Quantum bond vibrations in a C₁₈H₁₂ skeleton with one five-membered ring, two six-membered rings and one seven-membered ring

In a Su–Schrieffer–Heeger model without Coulomb terms, 18 π electrons in all, each of spin ½, move on 18 carbon atoms, bonded along 1–2–3–4–5–6–7–8–9–5, 1–6, 3–13–12–11–10–4, 10–18–17–16–15–14–11. The one-electron matrix h has −t on each of the 21 bonds, and each t is the coordinate of its own untruncated oscillator, with the potential (t − 1)²/κ and the quantum ω. In units of an unstrained bond's hopping, κ = 1 and ω = 0.05. Enclose the ground energy E, counted from the free oscillators' zero-point energy.

Bounds are rounded outwards (lower ones down, upper ones up), and both terms of a bond's energy are rounded so as to lower it. The tables' gaps come from the printed numbers.

At t = 1, det(x + h) = (x − 1)(x + 1)(x¹⁶ − 20x¹⁴ + 160x¹² − 2x¹¹ − 660x¹⁰ + 24x⁹ + 1501x⁸ − 100x⁷ − 1849x⁶ + 174x⁵ + 1111x⁴ − 114x³ − 253x² + 16x + 16). The occupied Hückel levels are −2.512, −2.137, −1.775, −1.455, −1.447, −1.089, −1.000, −0.597, −0.353, which before rounding give −24.731. A Lewis structure that doubles 1–6, 2–3, 4–10, 5–9, 7–8, 11–14, 12–13, 15–16, 17–18, at t = 2, gives E ≤ −9·3 = −27.

At any geometry the electrons' energy is at least −tr|X|, with X = h − μ, and tr|X| ≤ tr(A + XA⁻¹X)/2 for every matrix A > 0. That is quadratic in the t's, so H lies above a set of softened harmonic oscillators. For μ = 0 and a diagonal A, each atom adds −A/2. A bond gains −ct², with c the mean of 1/A on its two atoms, and its ground energy is −c/(1 − κc) + (ω/2)(√(1 − κc) − 1).
A = 2.5, as in McClelland's bound, gives E ≥ −18·1.25 − 21(0.6667 + 0.0057) = −36.6204. Better, take A = 2.4 on the twelve atoms with two bonds and 2.8 on the six atoms with three bonds:
eight bonds of type 2–2: c = 5/12, 1 − κc = 7/12, energy −0.7143 − 0.006
eight bonds of type 2–3: c = 65/168, 1 − κc = 103/168, energy −0.6311 − 0.0055
five bonds of type 3–3: c = 5/14, 1 − κc = 9/14, energy −0.5556 − 0.005
So E ≥ −(12·2.4 + 6·2.8)/2 − 8·0.7203 − 8·0.6366 − 5·0.5606 = −36.4582.

From above, relaxing the bonds to t = 1 + κp, with p the bond order, moves the levels to −3.90, −3.39, −2.86, −2.36, −2.32, −1.73, −1.65, −0.96, −0.63, at an elastic cost of 7.450. From the unrounded levels, that determinant gives E ≤ −32.158, and mixing in states with one phonon and one electron–hole pair gives E ≤ −32.203 (0.1 s). The unrounded levels' HOMO–LUMO gap goes from 0.631 to 1.099. The tables give upper minus lower bound relative to the upper bound's gain over Hückel, here 7.472. The choice A = |X|, with μ at the Fermi level, makes the inequality exact at one geometry. At the relaxed one its diagonal is 2.14, 2.13, 2.43, 2.38, 2.39, 2.41, 2.02, 2.16, 2.02, 2.39, 2.41, 2.14, 2.13, 2.04, 2.16, 2.07, 2.15, 2.04. The first two rows are worked above, and each later bound is a separate certificate with a full matrix A.
A | E ≥ | gap
a number | −36.6204 | 59%
by number of bonds | −36.4582 | 57%
|X| with every t ≈ 1.59 | no bound: the oscillators are unstable | undefined
|X| at the relaxed geometry | −32.385 | 2.4%
optimized (50 ms) | −32.377 | 2.3%

At the relaxed geometry the comparison potential touches the true one and is convex, so for classical nuclei that geometry is the global minimum (to 10⁻⁶ in energy). The optimized A leaves frequencies of 0.30 to 0.80 times ω. Against the determinant it loses 0.219, 2.8% of that in the potential's minimum and 97.2% in zero-point energy, while the phonon admixture gains 0.045. Uncertified:
bonds | Hückel p | relaxed t | mean t in the lower bound
1–2 | 0.75 | 1.79 | 1.78
1–6, 2–3 | 0.53 | 1.49 | 1.49
3–4 | 0.56 | 1.61 | 1.59
3–13 | 0.53 | 1.49 | 1.50
4–5 | 0.50 | 1.47 | 1.47
4–10 | 0.50 | 1.48 | 1.48
5–6, 10–11 | 0.49 | 1.50 | 1.50
5–9 | 0.59 | 1.60 | 1.59
6–7 | 0.57 | 1.59 | 1.58
7–8 | 0.66 | 1.66 | 1.66
8–9 | 0.65 | 1.65 | 1.65
10–18 | 0.58 | 1.58 | 1.57
11–12 | 0.54 | 1.50 | 1.50
11–14 | 0.56 | 1.57 | 1.56
12–13 | 0.74 | 1.78 | 1.77
14–15 | 0.67 | 1.67 | 1.67
15–16 | 0.63 | 1.63 | 1.62
16–17 | 0.63 | 1.63 | 1.63
17–18 | 0.66 | 1.67 | 1.67

one change | range of relaxed t | E ≥, relaxed A | E ≥, optimized A | E ≤ | gap
ω = 0.03 | as above | −32.294 | −32.291 | −32.185 | 1.4%
ω = 0.3 | as above | −33.512 | −33.352 | −32.397 | 12%
ω = 0.5 | as above | −34.414 | −34.058 | −32.524 | 20%
ω = 1 | as above | −36.669 | −35.668 | −32.780 | 36%
κ = 0.1 | 1.05 to 1.08 | −25.499 | −25.499 | −25.478 | 2.8%
κ = 0.2 | 1.10 to 1.15 | −26.265 | −26.265 | −26.225 | 2.7%
κ = 0.3 | 1.15 to 1.23 | −27.031 | −27.030 | −26.973 | 2.5%
κ = 1.2 | 1.55 to 1.96 | unstable | −33.910 | −33.699 | 2.4%
κ = 1.5 | 1.67 to 2.22 | unstable | −36.244 | −35.946 | 2.7%